Stark shift of 3-silylpyrrole at 2 kV/cm

Treat 3-silylpyrrole (SMILES [SiH3]c1cc[nH]c1) as a rigid rotor with principal axes a, b and c, ignoring nuclear spin. Its calculated dipole (B3LYP/def2-SVPD) is 2.69 D along the a axis and 1.12 D along the b axis. With no angular momentum about the field, a state is a function of the field's direction n = (x, y, z) in the frame (a, b, c). In GHz, with its rounded rotational constants, a coupling of 0.5034 per D·kV/cm and L = −i n×∇ on the unit sphere,

H = 8.23 L_x² + 1.88 L_y² + 1.56 L_z² − 2.71x − 1.13y.

Bound its lowest eigenvalue E, and how well 2 kV/cm orients the dipole. All claims are about this model, not about experiment.

Bounds, including derived ones and any figure marked "at least", are rounded outwards (lower ones down, upper ones up), and the field term's minimum is rounded down. Gaps and percentages come from the printed bounds.

The field term alone gives E ≥ −2.93616. To use the kinetic energy, take Barta's bound E ≥ min Hψ/ψ with ψ = exp(k·n). The linear part of this local energy is (3.44k_x − 2.71)x + (9.79k_y − 1.13)y, when k_z = 0, and the rest is −8.23(n×k)_x² − 1.88(n×k)_y² − 1.56(n×k)_z². Cancelling the linear part, with k ≈ (0.788, 0.115, 0), proves E ≥ −1.277. The better choice k = (0.58, 0.1, 0) has

Hψ/ψ ≈ −0.7148x − 0.151y − 0.0156x² + 0.181xy − 0.5248y² − 0.7147z².

Add 0.715(x² + y² + z² − 1), which is zero, and complete the squares:

0.6994(x + 0.1294y − 0.511)² + 0.1785(y − 0.1639)² + 0.000268z² − 0.9024.

Done in exact fractions, this gives E ≥ −0.903.

From above, k = (0.7, 0.11, 0) has |⟨n⟩| = coth 2|k| − 1/(2|k|) = 0.419221, with |k| = 0.708590, and energy (0.419221/0.708590)(1.72·0.7² + 4.895·0.11² − 2.71·0.7 − 1.13·0.11). Hence E ≤ −0.6621.

For a convergent ladder, keep the spherical harmonics up to J, and within the rest replace the field term by its minimum, about −2.93616. That lowers H and leaves only shell J + 1 coupled; higher shells lie above 1.56(J + 2)(J + 3) − 2.93616. At J = 0 the coupled levels solve E = −2.71²/[3(0.504 − E)] − 1.13²/[3(6.854 − E)], the rest of shell 1 lies at 7.174, and the bound is the least of all these.

J | lower | Ritz (upper) | gap/|E| | time
0 | −1.4 | 0 | 210% | 5 ms
1 | −0.676 | −0.640 | 5.4% | 10 ms
2 | −0.66684 | −0.66658 | 0.039% | 6 ms
3 | −0.66680189 | −0.66680127 | 9.3×10⁻⁵% | 6 ms
4 | −0.66680184 | −0.66680183 | 1.5×10⁻⁶% | 8 ms

So the exponentials miss E by 35% from below and 0.71% from above, and the ladder passes them at J = 1 and J = 2. Second-order perturbation theory, −(2.71²/3.44 + 1.13²/9.79)/3 = −0.7551, is too low by at least 0.088. Harmonic libration about the field, with quanta 3.027 and 4.070, gives half their sum less 2.93616, or 0.6123, too high by at least 1.2. Taken alone, the dipole along a gives [−0.62948, −0.62947] and the dipole along b gives [−0.043354, −0.043353]; their sum is too low by at least 0.0060.

E is concave in the field, and its slope against the relative field is −√(2.71² + 1.13²)⟨cos⟩, for the angle between dipole and field. At 1.98 and 2.02 kV/cm it is at least −0.654866 and −0.678816, against at most −0.666801 midway. So (−0.654866 + 0.666801)/0.01 ≤ √(2.71² + 1.13²)⟨cos⟩ ≤ (−0.666801 + 0.678816)/0.01, and for 3-silylpyrrole ⟨cos⟩ lies in [0.4064, 0.4093]. The last Ritz state has ⟨n⟩ = (0.414, 0.066, 0), uncertified, for a dipole along (0.923, 0.385, 0). The next eigenvalue of this H, 3.44 above E without a field, lies in [3.753591, 3.753592] by the last row's matrices, which is 4.42039 to 4.42040 above it.

Gaps and ratios use the printed bounds unless stated. Intermediate decimals and uncertified values are each rounded from full precision, but the libration estimate uses the printed ones. The comparisons with E use the table's best bounds, which are tighter than the worked exponentials'.